Is there a complete gap above band 2 of a hexagonal lattice with space group P6₃/m?

An atom in the infinite continuum has H = −∇² + V with

V = −2.5 [sin x − sin y − sin(x − y)] sin z + 1.5 [sin(2x − y) − sin(x − 2y) − sin(x + y)] sin z.

The coordinates are the phases bᵢ·r of the cell's reciprocal basis, so ∇² = ∂x² + ∂x∂y + ∂y² + 1.5∂z², with energies in units of ħ²b₁²/2m. Reciprocal vectors G = (h, j, l) have integer entries, and |G|² = h² + hj + j² + 1.5l². Bound Δ = min E₃(k) − max E₂(k), over the whole Brillouin zone of the primitive cell.

Bounds are rounded outwards (lower ones down, upper ones up), and squared distances are rounded up. Percentages and bounds on Δ come from the printed numbers, unless marked “before rounding” or “by slope”.

Term by term V ≥ −(2.5×3 + 1.5×3) = −12, and subdividing the cell proves V ≥ v = −6.5. Treated as separate oscillators (uncertified), the wells give Δ ≈ 2.6.

well at (in units of π) | per primitive cell | V | curvatures κ | quanta √(2κ) | lowest level
(2/3, 4/3, 1/2) | 2 | −6.50 | 3.25, 3.25, 9.74 | 2.55, 2.55, 4.41 | −1.75

Symmetry and time reversal leave 1/12 of the zone, a polyhedron with corners Γ = (0, 0, 0), K′ = (2/3, −1/3, 0), K = (1/3, 1/3, 0), A = (0, 0, 1/2), H′ = (2/3, −1/3, 1/2) and H = (1/3, 1/3, 1/2), where |k|² ≤ 17/24. Plane waves up to a cutoff give upper bounds. On the rest H(k) ≥ d(G) = (|G| − |k|max)² − 6.5. If every d exceeds −0.7, subtracting Σ V|G⟩⟨G|V/(d + 0.7) over them (Schur) gives a lower matrix, whose levels below −0.7 are lower bounds at every k. Where a coarse search puts the edges, the two matrices give:

G² up to | waves | least d | E₂ at Γ | E₃ at K′
3 | 27 | (√4 − 0.842)² − 6.5 ≈ −5.2 | ≤ −1.53, no lower bound | ≤ −0.03, no lower bound
6 | 59 | (√7 − 0.842)² − 6.5 ≈ −3.2 | ≤ −1.88, no lower bound | ≤ −0.65, no lower bound
10.5 | 149 | (√12 − 0.842)² − 6.5 ≈ 0.4 | [−2.51, −2.25] | [−1.30, −0.88]
16.5 | 271 | (√17.5 − 0.842)² − 6.5 ≈ 4.7 | [−2.295, −2.281] | [−0.957, −0.933]
22.5 | 451 | (√24 − 0.842)² − 6.5 ≈ 10.0 | [−2.28638, −2.28550] | [−0.94220, −0.94125]

With 451 waves, the symmetry points and corners show that Δ ≤ −0.94 + 2.29 = 1.35:

k | levels for V = 0 | lower bands, roughly | E₂ | E₃
Γ | 0, 1 (×6) | −2.4 | [−2.29, −2.28] | [−0.84, −0.83]
M = (1/2, 0, 0) | 1/4 (×2), 3/4 (×2) | −2.3 | [−2.31, −2.30] | [−0.90, −0.89]
K′ | 1/3 (×3) | −2.3 | [−2.33, −2.31] | [−0.95, −0.94]
A | 3/8 (×2), 11/8 (×12) | −2.3 | [−2.33, −2.31] | [−0.80, −0.79]
L = (1/2, 0, 1/2) | 5/8 (×4) | −2.3 | [−2.32, −2.31] | [−0.83, −0.81]
H′ | 17/24 (×6) | −2.3 | [−2.32, −2.31] | [−0.83, −0.81]

In between, use that H(k) − |k|² is affine in k. Cut the domain into eight cells and freeze the two lowest states of each centre. Their top Ritz value is at least E₂ and convex in k, so the corners prove E₂ ≤ −2.09:

corners (worst 6 cells) | top Ritz value there
(1/3, −1/6, 1/4), K′, H′, H | −2.26, −2.12, −2.22, −2.09
Γ, A, (1/3, −1/6, 1/4), H | −2.09, −2.22, −2.25, −2.09
(1/6, 1/6, 1/4), K′, (1/3, −1/6, 1/4), H | −2.26, −2.11, −2.26, −2.11
Γ, K′, K, (1/6, 1/6, 1/4) | −2.17, −2.15, −2.20, −2.22
(1/3, −1/6, 1/4), A, H′, H | −2.23, −2.20, −2.20, −2.16
(1/6, 1/6, 1/4), K′, K, (1/2, 0, 1/4) | −2.22, −2.17, −2.21, −2.28

For E₃, cut the domain afresh, and in each cell add to the lower matrix a large multiple of the projector on the centre's two lowest states. That has rank two, so the least eigenvalue μ is still at most E₃. For any point c, μ − |k − c|² is concave in k, so its least value at the corners bounds the whole cell. With rounded entries this gives E₃ ≥ −1.14:

corners (worst 6 cells) | μ there | c | squared distance to c | least difference
(1/3, −1/6, 1/4), K′, H′, H | −0.90, −0.97, −0.85, −0.95 | (0.5, −0.01, 0.24) | 0.08, 0.17, 0.18, 0.19 | −1.14
Γ, A, H′, H | −0.89, −0.85, −0.94, −0.94 | (0.3, 0, 0.3) | 0.23, 0.15, 0.19, 0.19 | −1.13
Γ, K′, K, (1/6, 1/6, 1/4) | −0.93, −1.03, −1.00, −0.88 | (0.43, −0.03, 0) | 0.18, 0.08, 0.11, 0.15 | −1.11
(1/6, 1/6, 1/4), K′, K, (1/2, 0, 1/4) | −0.91, −1.01, −0.98, −0.88 | (0.5, −0.03, 0.01) | 0.18, 0.07, 0.10, 0.09 | −1.09
Γ, K′, (1/3, −1/6, 1/4), (1/6, 1/6, 1/4) | −0.90, −1.01, −0.88, −0.90 | (0.44, −0.17, 0.05) | 0.16, 0.05, 0.08, 0.16 | −1.06
(1/6, 1/6, 1/4), K′, (1/3, −1/6, 1/4), (1/2, 0, 1/4) | −0.92, −0.98, −0.89, −0.89 | (0.46, −0.13, 0.1) | 0.13, 0.06, 0.06, 0.06 | −1.05

Conversely, E₂ ≥ −2.28638 at Γ and E₃ ≤ −0.94125 at K′, so Δ ≤ 1.34513. The slack is the distance to that, as a share of its size. Now bisect the worst cell repeatedly, each half keeping its parent's bound if that is better. Here the corner values and distances aren't rounded. For comparison, the last column uses only that √(E + 6.5) has slope at most 1 in k, with at least as many cells.

cells | max E₂ ≤ | min E₃ ≥ | Δ ≥ | slack | time | Δ ≥, by slope
3 + 3 | −2.00 | −1.16 | 0.84 | 38% | 0.8 s | −3.22
8 + 8 | −2.09 | −1.14 | 0.95 | 29% | 2.3 s | −2.66
40 + 40 | −2.225 | −0.976 | 1.249 | 7.1% | 12 s | −0.97
200 + 200 | −2.274 | −0.943 | 1.331 | 1.1% | 61 s | −0.02
800 + 200 | −2.2852 | −0.9423 | 1.3429 | 0.17% | 91 s | 0.55

So 1.3429 ≤ Δ ≤ 1.34513, and the gap is complete. Before rounding, the cutoff's uncertainty in the two levels behind the upper bound makes up 83% of this interval. The cells that could still hold the edges are too spread out to locate them. The oscillator estimate is about 1.9 times the gap.

The same proof at other depths gives:

V scaled by | max E₂ | min E₃ | Δ
0.25 | [0.50, 0.52] | [0.27, 0.28] | [−0.25, −0.22]
0.5 | [−0.32, −0.31] | [0.07, 0.08] | [0.38, 0.40]
0.75 | [−1.27, −1.25] | [−0.33, −0.32] | [0.92, 0.95]
1 | [−2.28638, −2.2852] | [−0.9423, −0.94125] | [1.3429, 1.34513]

The gap opens between 0.25 and 0.5 times this depth.